Proving the ground-state spin of a seven-site cluster with 18 bonds as a site energy varies

The seven sites have one orbital each, and the 18 bonds are 1–2–…–7, 1–3, 1–4, 1–6, 1–7, 2–4, 2–5, 2–6, 2–7, 3–5, 4–6, 4–7 and 5–7. The Hamiltonian is H = −t Σ hᵢⱼ + U Σ nᵢ↑nᵢ↓, where hᵢⱼ = Σσ (c†ᵢσ cⱼσ + h.c.) hops along a bond. Here t = −1 and U = 8, so energies are in units of |t|.

Let H(λ) be this Hamiltonian with the energy of sites 2 and 4 raised by λ. E(S) is the finite model's lowest energy with six electrons and total spin S. Which spin is lowest at each point of 3 ≤ λ ≤ 5?

Lower bounds are rounded down, intervals where the spin is proved are rounded inwards, and those that contain a crossing outwards. Percentages come from the printed intervals.

Values on a grid prove nothing in between, but each E is a minimum of functions linear in λ, and so is concave. It therefore lies above the chord through any two lower bounds, between their points, and below the straight line ⟨H(λ)⟩ of any one trial state, whose slope is that state's occupation of the shifted sites. The lower bounds below come from verified Cholesky factorizations (the numbers of multiplets are 588 for S = 1 and 140 for S = 2; 0.6 s in all), and the lines from the lowest state at each point, rounded upwards.

λ | E(1) ≥ | line above E(1) | E(2) ≥ | line above E(2) | other spins ≥
3 | −0.7481 | −4.9565 + 1.4029λ | −0.8539 | −5.1177 + 1.4214λ | −0.6284
4 | 0.5589 | −4.3975 + 1.2392λ | 0.5244 | −4.8229 + 1.3369λ | 0.7446
4.4 | 1.0463 | −4.19 + 1.1901λ | 1.0528 | −4.6893 + 1.3051λ | 1.2095
5 | 1.7170 | −3.6824 + 1.0799λ | 1.8167 | −4.2759 + 1.2186λ | 1.8409

The lines above E(2) from λ = 3 and 4 meet at λ ≈ 3.48876, at a height of −0.1588. The nearest rival chord, under E(1), is at −0.1093 there and clears both ends too, so S = 2 on that whole interval. Between λ = 4 and 4.4, the chord under E(1) minus the line −4.8229 + 1.3369λ above E(2) goes from 0.0342 to −0.01316, which gives S = 2 from 4 up to 4.288. Between λ = 4.4 and 4, the chord under E(2) minus the line −4.19 + 1.1901λ above E(1) goes from 0.00636 to −0.0460, which gives S = 1 from 4.4 down to 4.352. The points were chosen one at a time, each near the middle of a long stretch that was still open. Using every interval's chords and the lines from its two ends, they decide this much:

point added | proved | share of the range left open
3 and 5 | S = 2 on (3, 3.55); S = 1 on (4.62, 5) | 54%
4 | S = 2 on (3, 4.19); S = 1 on (4.54, 5) | 18%
4.4 | S = 2 on (3, 4.321); S = 1 on (4.352, 5) | 1.6%

The quintet and the triplet cross somewhere in 4.321 ≤ λ ≤ 4.352. At λ = 4.4 their lines' slopes are 1.3051 and 1.1901, so raising λ favours the triplet.